Raising a lower bound a few operators at a time: 7 electrons in 6 orbitals of the radical F[Si](F)Cl

The radical ClF₂Si (SMILES F[Si](F)Cl, with its heavy atoms numbered from the left). Bond lengths in Å: Si–Cl 1.99. We keep 7 electrons in 6 localized ROHF/6-31G* orbitals of the doublet, and freeze the other 42. Filled in the mean field: 1 = sp(Cl), 2 = σ(Si–Cl), 3 = p(Cl). Half filled: 4 = sp(Si). Empty: 5 = σ*(Si–Cl), 6 = sp′(Si).

Let a_p and b_p remove an up and a down electron from orbital p, and E_pq = a_p†a_q + b_p†b_q. Then H = Σ h_pq E_pq + ½ Σ (pq|rs) (E_pq E_rs − δ_qr E_ps) is defined by these rounded integrals, with h_pq = h_qp and (pq|rs) = (qp|rs) = (rs|pq). Any others are set to zero. That can drop small repulsion integrals, apart from their mean field, which we add to h. With that and the rounding, this H is only a model of the active space. Energies are in millihartree.
h11 = −3448, h22 = −3451, h33 = −3033, h44 = −1914, h55 = −2066, h66 = −1334, h12 = −312, h14 = −11, h15 = 115, h23 = −8, h24 = 204, h25 = 303, h26 = 17, h34 = −75, h35 = 73, h36 = 109, h45 = −278, h46 = 181, h56 = 30
(11|11) = 627, (11|22) = 404, (11|33) = 498, (11|44) = 213, (11|55) = 315, (11|66) = 195, (22|22) = 630, (22|33) = 456, (22|44) = 309, (22|55) = 430, (22|66) = 281, (33|33) = 510, (33|44) = 235, (33|55) = 337, (33|66) = 220, (44|44) = 462, (44|55) = 309, (44|66) = 323, (55|55) = 384, (55|66) = 320, (66|66) = 402
(12|12) = 18, (13|13) = 87, (15|15) = 25, (23|23) = 47, (24|24) = 24, (25|25) = 71, (35|35) = 16, (45|45) = 27, (46|46) = 31, (56|56) = 30
(11|14) = 37, (11|15) = 26, (11|24) = −50, (11|25) = −83, (11|34) = 36, (11|35) = −26, (11|36) = −45, (11|45) = 50, (11|46) = −28, (22|12) = 36, (22|15) = −52, (22|24) = −48, (22|25) = −41, (22|45) = 57, (22|46) = −36, (33|12) = 31, (33|15) = −17, (33|24) = −47, (33|25) = −70, (33|34) = 28, (33|35) = −20, (33|36) = −36, (33|45) = 46, (33|46) = −30, (44|14) = −26, (44|15) = −22, (44|24) = 39, (44|25) = 28, (44|26) = −17, (44|34) = −24, (44|45) = −22, (44|56) = −26, (55|15) = −33, (55|23) = 18, (55|45) = 19, (55|56) = 16, (66|15) = −23, (66|24) = 16, (66|25) = 38, (66|36) = 15, (66|46) = 29, (66|56) = 16
(12|15) = −16, (12|25) = −18, (13|16) = −17, (13|23) = 35, (24|25) = 28, (25|36) = 18, (45|46) = −18

E₀ is the lowest energy of this finite-basis H for 7 electrons with total spin 1/2. ⟨H⟩ is linear in the moments γ_pq = ⟨E_pq⟩ and Γ(pq|rs) = ⟨E_pq E_rs⟩ − δ_qr γ_ps, the spin-free one- and two-electron reduced density matrices (RDMs). As H is real, we can take the state to be real, with γ_pq = γ_qp and Γ(pq|rs) = Γ(rs|pq) = Γ(qp|sr). Minimizing ⟨H⟩ over all values of the moments that meet a chosen set of necessary conditions is a semidefinite program, and gives a lower bound (the variational 2-RDM method, or bootstrap).

Our operators are the excitations E_pq, the triplet excitations M_pq = √6 b_p†a_q, the singlet pairs S_pq = b_q a_p + b_p a_q, the triplet pairs T_pq = √6 a_q a_p, the hole pairs S† and T†, and c_p = √2 a_p and c†. The square roots only clear fractions. Averaging a state over all directions of its spin leaves γ and Γ unchanged, so we always do so, for trial states too. Then γ and Γ determine the averages of our operators' products. Normal ordering gives
⟨S_pq†S_rs⟩ = Γ(pr|qs) + Γ(ps|qr)
For holes, add 2δ_pq w_rs + 2δ_rs w_pq − δ_ps w_rq − δ_rq w_ps to each Γ(pq|rs), where w = δ − γ.

The N-representability conditions that we impose are:
- Sum rules, two for the number of electrons and one for the total spin: Σ γ_pp = 7, Σ_r Γ(pq|rr) = 6γ_pq and Σ Γ(pq|qp) = −12.
- Box bounds: 0 ≤ γ_pp ≤ 2, 0 ≤ Γ(pp|qq) ≤ 4, and any other γ is within ±1 and Γ within ±2.
- ⟨A†A⟩ ≥ 0 for each single operator A above.
- The square O†O has ⟨O†O⟩ ≥ 0 for every real combination O of the operators in a chosen basis, so that their moment matrix ⟨A†B⟩ is positive semidefinite. It has a block for each type of operator, and the constant 1 counts as type E. Complete blocks give the P (S, T), Q (S†, T†) and G (E, M) conditions.

This H is small enough to diagonalize, so we do that first. To make a trial state, we take the main kets of the exact lowest state, and optimize and round their amplitudes. This trial state, which we don't normalize, gives an upper bound. In its kets, pq creates the singlet pair a_p†b_q† + a_q†b_p†, pp creates a_p†b_p†, and a lone p creates a_p†.
ψ = 1000|11 22 33 4⟩ − 44|11 33 55 4⟩ + 22|11 33 44 5⟩ + 15|11 22 33 6⟩ − 13|22 33 55 4⟩ − 11|11 22 55 4⟩ − 11|11 25 36 4⟩ − 9|12 33 55 4⟩ − 6|11 22 33 5⟩ + 4|11 22 36 4⟩ + 4|12 33 44 5⟩ + 2|11 25 33 4⟩ + |11 36 55 4⟩ + |15 22 36 4⟩
Its energy is U ≈ −13398.138, and its correlation energy, counted from its first ket, is 5.1. The orbitals hold 2.00, 1.99, 2.00, 1.00, 0.01 and 0.00 electrons. By the gap we mean U minus the lower bound, and by a gain or loss a rise or fall of the lower bound. We also solve with complete blocks beforehand, and use that bound and E₀ to judge our progress and decide when to stop.

We start from 103 operators, and add 3 by a quick search that, after each solve, takes the candidate with the highest estimated gain per operator. That gives this basis:
Complete blocks: E, M, T, T†
Block S: S44, S55, S66
The bound is then −13401.40.

At each step we look for single operators or small groups that would rule out the current minimizer, and shortlist them, mainly by cheap estimates that use ψ. We try each candidate by solving again, and keep the one that raises the bound most per operator. Those that we show or work through are picked afterwards: the winner, and a sample that favours large gains and violations. Choices are made before rounding, and ties or very near ties are broken arbitrarily. Gains, losses and computed bounds follow from the rounded gaps, so a very small gain or loss shows as zero. Moments, matrix entries, weights and other diagnostics are each rounded from unrounded values, so they can disagree in the last digits, or show as zero when small. Numbers are computed in floating point unless they are called proved. Proved bounds are rounded outwards, and the windows between them come from the printed numbers, as do percentages. By the minimizer we mean the optimal moments, taken near their analytic centre if they aren't unique.

The dual solution is a certificate: it writes ⟨H⟩ as the bound plus nonnegative terms, such as weighted squares. A term's slack is its value in ψ, so the slacks add up to the gap and show where the bound, or ψ, falls short. In a tight certificate, an operator's square can therefore have a large weight only if the operator nearly annihilates ψ. A certificate's split into squares isn't unique, so squares that we quote in different places can come from different splits. If a square averages to −v at the minimizer, forcing it up to zero should raise the bound by about kv²/2, where k is its stiffness. A new operator often gains more than that, since it allows other squares too. One extra solve gives the stiffness of every square: 1/k = gᵀ(∇²Φ)⁻¹g, where g is the gradient of that average with respect to the independent moments, and Φ = −μ Σ log det is the interior-point solver's barrier, summed over the blocks and scalar inequalities, at the central path's point with μ = gap/200.

Step 1. The gap is 3.26. We try 24 candidates, and show 7.
Terms with most slack, taking at most one from each block: the square of E24 + 0.86 E25 − 0.7 E11 + 3.37 + … with weight 77 has 0.6; the square of M25 + 0.96 M24 − 0.4 M45 − 0.33 M46 + … with weight 26 has 0.5.
The off-diagonal moments that lower the minimizer's energy most, relative to ψ, are Γ(11|24) = 0.028 (0.000 in ψ; coefficient −100 in ⟨H⟩, counting every term with this moment), Γ(24|33) = 0.029 (0.000 in ψ; coefficient −94 in ⟨H⟩) and γ45 = −0.0017 (−0.0049 in ψ; coefficient −556 in ⟨H⟩).
add | lowest eigenvector of the enlarged matrix | eigenvalue −v | eigenvector's square in ψ | k | kv²/2 | gain
S22 | 0.7 S55 + 0.7 S44 + 0.06 S22 − 0.05 S66 | −0.015 | 0.0056 | 2200 | 0.25 | 0.15
S56 | 0.7 S56 − 0.7 S44 − 0.1 S55 + … | −0.082 | 0.0012 | 300 | 1.0 | 0.96
S11†, S14†, S33† | 0.7 S11† + 0.6 S33† + 0.3 S14† | −0.0037 | 0.0011 | 6000 | 0.04 | 0.13
S11†, S33† | 0.7 S11† + 0.7 S33† | −0.0031 | 0.0011 | 8200 | 0.04 | 0.09
S12†, S44† | 0.7 S12† − 0.7 S44† | −0.025 | 0.0006 | 190 | 0.06 | 0.08
S22†, S44† | 0.7 S44† + 0.7 S22† | −0.12 | 0.005 | 180 | 1.3 | 0.67
S33†, S55† | S33† + 0.03 S55† | −0.0030 | 0.0011 | 28000 | 0.13 | 0.14
We keep S56, which takes a singlet pair from σ*(Si–Cl) and sp′(Si). Since S56 takes an electron from the nearly empty sp′(Si), it nearly annihilates ψ, and its square averages to only 0.0002 there. The new certificate has S56 in the square of S56 − 0.91 S44 − 0.8 S66 − 0.76 S55, with weight 10, and its cross terms with S56 supply −34 of the coefficient −36 of Γ(45|46) in ⟨H⟩.

Step 2. The gap is 2.302. We try 22 candidates, and show 5.
Slack in each block or other part of the certificate, leaving out any that rounds to zero: single operators 0.07, E 1.12, M 0.99, S 0.07, T† 0.05.
Terms with most slack: the square of E24 + 0.84 E25 − 0.52 E11 + 1.91 + … with weight 79 has 0.6; the square of M24 + 0.78 M25 − 0.34 M45 + 0.27 M22 + … with weight 25 has 0.5.
(a) The minimizer has Γ(45|45) = −0.0080 (0.000 in ψ; coefficient 27 in ⟨H⟩), Γ(24|24) = −0.069 (0.00 in ψ; coefficient 24 in ⟨H⟩), Γ(22|22) = 1.99, Γ(25|25) = −0.109, Γ(44|44) = 0.008 and Γ(55|55) = 0.009. For O = S55 + 0.9 S44 + 0.1 S22,
⟨O†O⟩ = 2Γ(55|55) + 1.62Γ(44|44) + 0.02Γ(22|22) + 3.6Γ(45|45) + 0.4Γ(25|25) + 0.36Γ(24|24) = 0.018 + 0.013 + 0.040 − 0.029 − 0.044 − 0.025 = −0.027, against 0.016 in ψ.
Adding S22 would give the enlarged matrix the lowest eigenvalue −0.015, whose eigenvector's square has stiffness 2100, which suggests a gain of 0.24. It gains 0.188.
(b) The minimizer has γ22 = 1.991 and γ44 = 1.004. For O = S22† + S44†,
⟨O†O⟩ = [4 − 4γ22 + 2Γ(22|22)] + [4 − 4γ44 + 2Γ(44|44)] + 4Γ(24|24) = 0.02 + 0.00 − 0.28 = −0.26, against 0.010 in ψ.
Adding S22† and S44† would give eigenvalue −0.13 and stiffness 200, so we expect 1.7. They gain 0.780.
Gains from other candidates: S45 → 0.094; S11† and S55† → 0.273; S12† and S44† → 0.107.
We keep S22† and S44†. Since S22† puts an electron into the nearly full σ(Si–Cl), it nearly annihilates ψ, and its square averages to only 0.010 there. The new certificate has S22† in the square of S44† + 0.61 S22†, with weight 7.3, and its cross terms with S22† supply 18 of the coefficient 24 of Γ(24|24) in ⟨H⟩.

Step 3. The gap is 1.522. We try 28 candidates, and show 9.
Terms with most slack: the square of E25 − 0.59 E11 − 0.55 E55 + 2.78 + … with weight 156 has 0.21; the square of M25 + 0.58 M24 − 0.57 M35 − 0.5 M45 + … with weight 20 has 0.18.
The minimizer has Γ(34|34) = −0.014 (0.000 in ψ; coefficient 0 in ⟨H⟩), γ33 = 1.996, γ44 = 1.003, Γ(33|33) = 1.993 and Γ(44|44) = 0.007. For O = S33† + 0.9 S44†,
⟨O†O⟩ = [4 − 4γ33 + 2Γ(33|33)] + 0.81[4 − 4γ44 + 2Γ(44|44)] + 3.6Γ(34|34) = 0.002 + 0.002 − 0.050 = −0.046, against 0.0013 in ψ.
Adding S33† would give eigenvalue −0.026 and stiffness 22, so we expect 0.007. It gains 0.008. The new minimizer satisfies this square mainly by moving Γ(34|34) from −0.014 to 0.000.
Other candidates:
add | eigenvector | −v | in ψ | k | kv²/2 | gain
S22, S25, S33 | 0.7 S55 + 0.6 S44 + 0.3 S25 − 0.1 S56 + … | −0.0080 | 0.0025 | 3200 | 0.10 | 0.117
S45 | 0.6 S44 − 0.5 S45 + 0.4 S55 − 0.3 S56 + … | −0.0042 | 0.0012 | 8600 | 0.076 | 0.103
S46 | 0.7 S66 + 0.6 S46 + 0.2 S56 − 0.07 S55 + … | −0.0012 | 0.00017 | 17000 | 0.012 | 0.025
S11† | 0.7 S11† + 0.7 S44† + 0.2 S22† | −0.017 | 0.0016 | 47 | 0.007 | 0.013
S14† | 0.7 S14† − 0.7 S44† − 0.2 S22† | −0.0020 | 0.00085 | 10000 | 0.020 | 0.045
S24† | 0.7 S24† + 0.7 S44† + … | −0.0046 | 0.0017 | 5400 | 0.057 | 0.100
S45† | 0.7 S44† + 0.7 S22† + 0.04 S45† | −0.00093 | 0.0042 | 10000 | 0.004 | 0.008
S55† | 0.8 S22† + 0.6 S44† + 0.04 S55† | −0.0054 | 0.0013 | 8300 | 0.12 | 0.057
We keep S45, which takes a singlet pair from sp(Si) and σ*(Si–Cl). The new certificate has S45 in the square of S45 − 0.92 S44 + 0.92 S56 − 0.62 S55 + …, with weight 11, and its cross terms with S45 supply −42 of the coefficient −44 of Γ(44|45) in ⟨H⟩.

Step 4. The gap is 1.419. We try 29 candidates.
As a check, we then solve for each operator not yet in block S, with these gains: S11 → 0.013; S12 → 0.004; S13 → 0.000; S14 → 0.000; S15 → 0.003; S16 → 0.001; S22 → 0.013; S23 → 0.004; S24 → 0.000; S25 → 0.028; S26 → 0.006; S33 → 0.012; S34 → 0.001; S35 → 0.001; S36 → 0.009; S46 → 0.045.
And for each not yet in block S†: S11† → 0.011; S12† → 0.009; S13† → 0.000; S14† → 0.056; S15† → 0.023; S16† → 0.000; S23† → 0.000; S24† → 0.138; S25† → 0.045; S26† → 0.001; S33† → 0.008; S34† → 0.085; S35† → 0.000; S36† → 0.003; S45† → 0.004; S46† → 0.009; S55† → 0.043; S56† → 0.000; S66† → 0.000.
The best of these is also the best of our candidates. We keep S24†, which puts a singlet pair into σ(Si–Cl) and sp(Si).

Step 5. The gap is 1.281. We try 29 candidates, and show 7.
Slack by part: single operators 0.06, E 0.59, M 0.50, S 0.02, S† 0.07, T 0.01, T† 0.03.
(a) The minimizer has Γ(46|66) = −0.0006 (0.0000 in ψ; coefficient 58 in ⟨H⟩). For A = S46 and B = S66,
⟨A†A⟩ = Γ(44|66) + Γ(46|64) = 0.0002
⟨A†B⟩ = 2Γ(46|66) = −0.0012, ⟨B†B⟩ = 2Γ(66|66) = 0.0005
So O = A + 0.9B has ⟨O†O⟩ = −0.0016, against 0.00026 in ψ.
Adding S46 would give eigenvalue −0.0011 and stiffness 34000, so we expect 0.021. It gains 0.042.
(b) The minimizer has Γ(24|24) = −0.0025 (−0.0003 in ψ; coefficient 24 in ⟨H⟩). For A = S22†, B = S44† and C = S55†,
⟨A†A⟩ = 4 − 4γ22 + 2Γ(22|22) = 0.0072
⟨A†B⟩ = 2Γ(24|24) = −0.0050, ⟨B†B⟩ = 4 − 4γ44 + 2Γ(44|44) = 0.004
⟨A†C⟩ = 2Γ(25|25) = −0.190, ⟨B†C⟩ = 2Γ(45|45) = −0.01, ⟨C†C⟩ = 4 − 4γ55 + 2Γ(55|55) = 3.98
So O = A + 0.6B + 0.05C has ⟨O†O⟩ = −0.0070, against 0.0018 in ψ.
Adding S55† would give eigenvalue −0.0054 and stiffness 10000, so we expect 0.15. It gains 0.092.
Gains from other candidates: S25 and S36 → 0.013; S11† → 0.030; S14† → 0.025; S33† → 0.008; S46† → 0.031.
We keep S55†, which puts a singlet pair into σ*(Si–Cl). To see why S22† and S55† go together, note that S22†|11 33 55 4⟩ = S55†|11 22 33 4⟩. These kets have amplitudes −44 and 1000 in ψ, so they cancel in S22† + 0.044 S55†. Its square averages to 0.0019 in ψ, against 0.010 for S22† alone. The new certificate has S55† in the square of S22† − 0.31 S24† + 0.21 S44† + 0.05 S55†, with weight 31.

Step 6. The gap is 1.189. We try 29 candidates, and show 7.
(a) The minimizer has γ24 = 0.0030 (0.0000 in ψ; coefficient 408 in ⟨H⟩). For A = S13†, B = S44† and C = S24†,
⟨A†A⟩ = 2 − γ11 − γ33 + Γ(11|33) + Γ(13|31) = 0
⟨A†B⟩ = 2Γ(14|34) = 0.0012, ⟨B†B⟩ = 4 − 4γ44 + 2Γ(44|44) = 0.0023
⟨A†C⟩ = Γ(12|34) + Γ(14|32) = 0.0005, ⟨B†C⟩ = −2γ24 + 2Γ(24|44) = −0.0028, ⟨C†C⟩ = 2 − γ22 − γ44 + Γ(22|44) + Γ(24|42) = 0.0033
So O = A − 0.8B − 0.6C has ⟨O†O⟩ = −0.0025, against 0.0015 in ψ.
Adding S13† would give eigenvalue −0.0013 and stiffness 120, so we expect less than 0.001. It gains 0.002.
(b) The minimizer has Γ(34|34) = −0.010 (0.000 in ψ; coefficient 0 in ⟨H⟩), γ33 = 1.997, γ44 = 1.002, Γ(33|33) = 1.995 and Γ(44|44) = 0.004. For O = S33† + 0.9 S44†,
⟨O†O⟩ = [4 − 4γ33 + 2Γ(33|33)] + 0.81[4 − 4γ44 + 2Γ(44|44)] + 3.6Γ(34|34) = 0.002 + 0.000 − 0.036 = −0.034, against 0.0013 in ψ.
Adding S33† would give eigenvalue −0.022 and stiffness 26, so we expect 0.006. It gains 0.112.
Gains from other candidates: S22, S33 and S46 → 0.045; S46 → 0.034; S11† → 0.242; S14† → 0.025; S45† → 0.284.
We keep S45†, which puts a singlet pair into sp(Si) and σ*(Si–Cl). The new certificate has S45† in the square of S22† − 0.09 S24† + 0.05 S45† + 0.05 S55† + …, with weight 143, and its cross terms with S45† supply 29 of the coefficient 56 of Γ(24|25) in ⟨H⟩.

Step 7. The gap is 0.905. We try 29 candidates, and show 8.
The minimizer has Γ(14|24) = 0.005 (0.000 in ψ; coefficient 0 in ⟨H⟩). For A = S12† and B = S44†,
⟨A†A⟩ = 2 − γ11 − γ22 + Γ(11|22) + Γ(12|21) = 0.001
⟨A†B⟩ = 2Γ(14|24) = 0.010, ⟨B†B⟩ = 4 − 4γ44 + 2Γ(44|44) = 0.002
So O = A − B has ⟨O†O⟩ = −0.017, against 0.0012 in ψ.
Adding S12† would give eigenvalue −0.0090 and stiffness 79, so we expect 0.003. It gains 0.044.
Other candidates:
add | eigenvector | −v | in ψ | k | kv²/2 | gain
S11, S22, S33 | 0.8 S55 + 0.5 S44 − 0.2 S66 − 0.1 S45 + … | −0.0037 | 0.0013 | 3700 | 0.025 | 0.035
S22, S33 | 0.8 S55 + 0.5 S44 − 0.3 S66 − 0.2 S45 + … | −0.0025 | 0.0014 | 4000 | 0.013 | 0.021
S46 | 0.7 S46 + 0.7 S66 + 0.2 S44 + 0.1 S56 + … | −0.0011 | 0.00017 | 31000 | 0.019 | 0.029
S11† | 0.8 S11† + 0.5 S44† + 0.4 S22† + 0.03 S55† + … | −0.0084 | 0.00050 | 59 | 0.002 | 0.160
S13† | 0.8 S13† + 0.5 S44† + 0.3 S22† + 0.1 S24† + … | −0.00088 | 0.00033 | 91 | <0.001 | 0.002
S33† | 0.7 S33† + 0.6 S44† + 0.2 S22† + 0.04 S24† + … | −0.016 | 0.0007 | 25 | 0.003 | 0.092
S46† | 0.8 S44† + 0.5 S24† + 0.08 S22† + 0.03 S46† + … | −0.0010 | 0.00073 | 35000 | 0.018 | 0.032
We keep S11†, which puts a singlet pair into sp(Cl). Note that S11†|22 33 55 4⟩ = S55†|11 22 33 4⟩. These kets have amplitudes −13 and 1000 in ψ, so they cancel in S11† + 0.013 S55†. Its square averages to 0.0000002 in ψ, against 0.00067 for S11† alone. The new certificate has S11† in the square of S11† + 0.15 S22† + 0.024 S55† + …, with weight 110, and its cross terms with S11† supply 10 of the coefficient 25 of Γ(15|15) in ⟨H⟩.

Step 8. The gap is 0.745. We try 29 candidates, and show 9.
The minimizer has Γ(45|45) = −0.00244 (0.0000 in ψ; coefficient 27 in ⟨H⟩), Γ(11|11) = 2.00, Γ(12|12) = 0.00, Γ(14|14) = 0.000, Γ(15|15) = −0.034, Γ(22|22) = 1.99, Γ(24|24) = −0.0004, Γ(25|25) = −0.0921, Γ(44|44) = 0.0036 and Γ(55|55) = 0.00586. For O = S55 + 0.6 S44 + 0.05 S22 + 0.02 S11,
⟨O†O⟩ = 2Γ(55|55) + 0.72Γ(44|44) + 0.005Γ(22|22) + 0.0008Γ(11|11) + 2.4Γ(45|45) + 0.2Γ(25|25) + 0.08Γ(15|15) + 0.12Γ(24|24) + 0.048Γ(14|14) + 0.004Γ(12|12) = 0.02586 (diagonal) − 0.02704 (cross terms) = −0.00118, against 0.0022 in ψ.
Adding S11 and S22 would give eigenvalue −0.0015 and stiffness 5900, so we expect 0.007. They gain 0.015, and separately they gain 0.004 and 0.009.
Other candidates:
add | eigenvector | −v | in ψ | k | kv²/2 | gain
S12, S22, S33 | 0.8 S55 + 0.5 S44 − 0.3 S66 − 0.2 S45 + … | −0.0028 | 0.0012 | 4300 | 0.017 | 0.025
S25 | 0.6 S44 − 0.5 S45 + 0.4 S25 + 0.3 S66 + … | −0.00034 | 0.00078 | 11000 | 0.001 | 0.002
S46 | 0.7 S46 + 0.7 S66 + 0.1 S44 + 0.09 S56 + … | −0.00094 | 0.00015 | 33000 | 0.015 | 0.026
S12† | 0.7 S12† − 0.7 S44† − 0.1 S24† + … | −0.0091 | 0.00044 | 89 | 0.004 | 0.006
S25† | 0.6 S44† + 0.6 S25† + 0.6 S24† − 0.1 S11† + … | −0.0017 | 0.00086 | 7000 | 0.010 | 0.024
S33† | 0.7 S33† + 0.6 S44† + 0.2 S22† + 0.1 S11† + … | −0.016 | 0.0007 | 25 | 0.003 | 0.198
S34† | 0.7 S34† − 0.5 S22† − 0.5 S44† + 0.08 S11† + … | −0.0015 | 0.00036 | 5500 | 0.006 | 0.013
S46† | 0.8 S44† + 0.5 S24† + 0.09 S22† + 0.03 S46† + … | −0.0010 | 0.00077 | 40000 | 0.020 | 0.031
We keep S33†, which puts a singlet pair into p(Cl). The new certificate has S33† in the square of S33† + 0.47 S11† + 0.12 S22† + 0.03 S55† + …, with weight 64, and its cross terms with S33† supply 7.1 of the coefficient 16 of Γ(35|35) in ⟨H⟩.

With 9 operators added, the bound is −13398.685 and the gap is 0.547. We stop here, because little is left to gain in this way.

To judge what completing one block would gain, we can add up kv²/2 over the negative eigenvectors that it would have at the last minimizer:
block | lowest eigenvalue | Σ kv²/2 | gain
S | −0.0027 | 0.033 | 0.062
S† | −0.011 | 0.029 | 0.168
Completing every block, which gives all of P, Q and G, would leave a gap of 0.330. Adding the T1 and T2 conditions as well, ⟨O†O + OO†⟩ ≥ 0 for every cubic O, would leave 0.064.

A cheaper search takes the candidate with the highest score per operator at each step, without trying the others. Let −v be the lowest eigenvalue that the candidate's block would have at the minimizer, and s the average in ψ of that eigenvector's square. To offset the factors √6, we divide the violations in blocks M, T and T† by 3 before comparing them. From the same start, each score picks up to 9 operators, and stops sooner if it finds no candidate that fits. These are its picks, and the gap after each:
By the violation v: S56 → 2.302; S22† and S44† → 1.522; S33† → 1.514; S11† → 1.413; S12† → 1.384; S55† → 0.881; S13† → 0.879; S45 → 0.772.
By the relative violation v/(v + s): S56 → 2.302; S46 → 2.274; S22 → 2.069; S45 → 2.018; S23 → 2.004; S23† and S56† → 1.999; S13† → 1.980; S44† → 1.978.
By their product v²/(v + s): S56 → 2.302; S22† and S44† → 1.522; S33† → 1.514; S11† → 1.413; S12† → 1.384; S55† → 0.881; S13† → 0.879; S45 → 0.772.
By the estimate kv²/2, capped at gap × v/(v + s): S56 → 2.302; S22† and S44† → 1.522; S55† → 1.465; S45† → 1.170; S24† → 1.002; S45 → 0.905; S46 → 0.876; S46† → 0.841.
The search above left 0.547 after 9 operators.

The sum-of-squares certificate for the conditions that we chose, rounded to rational numbers and verified in exact arithmetic, proves E₀ ≥ −13398.685. These are some of its main squares:
weight | operator | slack
369 | E25 − 0.21 E33 + 0.19 E15 + 0.88 + … | 0.06
124 | M15 + 0.3 M25 − 0.19 M56 − 0.17 M11 + … | 0.01
115 | S22† + 0.15 S11† − 0.09 S24† + 0.07 S33† + … | 0.01
85 | E55 + 0.95 E22 + 0.81 E11 − 4.1 + … | 0.05
67 | M35 + 0.18 M26 + 0.07 M46 − 0.07 M12 + … | 0.01
64 | M22 + 0.71 M55 − 0.25 M33 − 0.2 M21 + … | 0.04
The sum E22 + E55 counts the electrons in σ(Si–Cl) and σ*(Si–Cl) together, and that number fluctuates much less than its parts: its variance is 0.0018 in ψ, against 0.011 for E55 alone.

With the trial state, we have proved −13398.685 ≤ E₀ ≤ −13398.138, a window of 0.547, or 11% of ψ's correlation energy. Our earlier diagonalization gave E₀ ≈ −13398.185, so the lower bound is off by 0.500 and the upper by 0.047.